Sums of squares for a spin-½ chain with XYY, YY and Z terms

Each site n ∈ ℤ has a spin ½, with Pauli matrices Xₙ, Yₙ, Zₙ, and

H = Σₙ [−XₙYₙ₊₁Yₙ₊₂ − YₙYₙ₊₁ − Zₙ].

Bound the ground-state energy per site, e, by writing H as a constant plus squares.

Bounds are rounded outwards (lower ones down, upper ones up). Gaps come from the printed numbers.

Term by term, e ≥ −3. Anticommuting terms do better, with a term shared among its translates where that helps: (−0.5X₁Y₂Y₃ − Y₁Y₂ − 0.5X₂Y₃Y₄ − Z₂)² = 2.5, so e ≥ −√2.5 ≥ −1.582.

A square A†A has a nonnegative mean, and a Pauli string's lies in [−1, 1]. Write ≃ for equality once summed over translates.
A = 12 − 4iY₁ + 2X₂ + 4iY₂ − 8Z₂ − 5Y₁Y₂ − 3Y₂Y₃ − 4X₁Y₂Y₃ − 4X₂Y₃Y₄ has A†A = 310 + 24X₁ − 16X₂ − 208Z₂ − 152Y₁Y₂ − 72Y₂Y₃ − 16Y₃Y₄ + 30Y₁Y₃ − 96X₁Y₂Y₃ − 32Z₁Y₂Y₃ − 96X₂Y₃Y₄ + 32Z₂Y₃Y₄ ≃ 310 + 8X₁ − 208Z₁ − 240Y₁Y₂ + 30Y₁Y₃ − 192X₁Y₂Y₃.
B = 12 − 2iY₁ − 4iY₂ + 3X₃ + 7iY₃ − 9Z₃ − 7Y₂Y₃ − 3X₁Y₂Y₃ − 5X₂Y₃Y₄ − 4X₃Y₄Y₅ has B†B = 402 + 42X₁ − 54X₃ − 258Z₃ + 16Y₁Y₂ − 224Y₂Y₃ − 24Y₄Y₅ − 28Y₁Y₃ − 72X₁Y₂Y₃ − 12Z₁Y₂Y₃ − 120X₂Y₃Y₄ − 40Z₂Y₃Y₄ − 96X₃Y₄Y₅ + 56Z₃Y₄Y₅ ≃ 402 − 12X₁ − 258Z₁ − 232Y₁Y₂ − 28Y₁Y₃ − 288X₁Y₂Y₃ + 4Z₁Y₂Y₃.
The summand of H is then ≃ 0.00228 A†A + 0.00195 B†B − 1.4907 + 0.00516 X₁ − 0.02266 Z₁ − 0.0004 Y₁Y₂ − 0.0138 Y₁Y₃ − 0.00064 X₁Y₂Y₃ − 0.0078 Z₁Y₂Y₃, so e ≥ −1.54116, after subtracting the sizes of the leftover strings.

Matrix-product states of bond dimension χ give e ≤ −1.409 (χ = 2), −1.434 (χ = 4) and −1.436 (χ = 8 to 32). From its unrounded means, the best has ⟨A†A⟩ = 13 and ⟨B†B⟩ = 22.7. With their weights these contribute 0.030 + 0.044 = 0.074 to its excess of about 0.105 over −1.54116, and the leftover strings the rest. The best product state found has −1.3754, which puts the correlation energy at about 0.0606. Gaps to −1.436 below are fractions of that.

A semidefinite program finds the best squares built from all strings, of limited length, in a window of sites, with leftover terms of H bounded by their size:

most factors | most sites spanned | window | strings | e ≥ | gap | time
1 | 1 | 4 | 13 | −2.332 | 15× | 0.01 s
1 | 1 | 12 | 37 | −2.311 | 14× | 0.02 s
2 | 2 | 4 | 40 | −1.496 | 99% | 0.02 s
2 | 2 | 10 | 112 | −1.474 | 63% | 0.3 s
2 | 3 | 6 | 100 | −1.454 | 30% | 0.2 s
3 | 3 | 4 | 112 | −1.489 | 87% | 0.1 s
3 | 3 | 6 | 208 | −1.452 | 26% | 2 s
2 | 3 | 10 | 184 | −1.449 | 21% | 2 s

So −1.449 ≤ e ≤ −1.436. The lower bound comes from the row (2, 3, 10), by a separate certificate that is not printed. The row (2, 3, 6) falls from −1.454 to −1.458 when the squares may not use YₙYₙ₊₁ anywhere, −1.458 without Xₙ, −1.457 without Yₙ, −1.457 without XₙYₙ₊₁, −1.456 without YₙYₙ₊₂, −1.455 without XₙXₙ₊₁, −1.455 without ZₙYₙ₊₁ and −1.455 without YₙXₙ₊₁. Other strings, which it uses no more than these, were not tested.

uncertified mean | best row's optimum | trial state
XₙYₙ₊₁Yₙ₊₂ | 0.299 | 0.288
YₙYₙ₊₁ | 0.608 | 0.591
Zₙ | 0.541 | 0.557
Xₙ | 0.267 | 0.271
YₙYₙ₊₂ | 0.517 | 0.473
ZₙYₙ₊₁Yₙ₊₂ | 0.267 | 0.271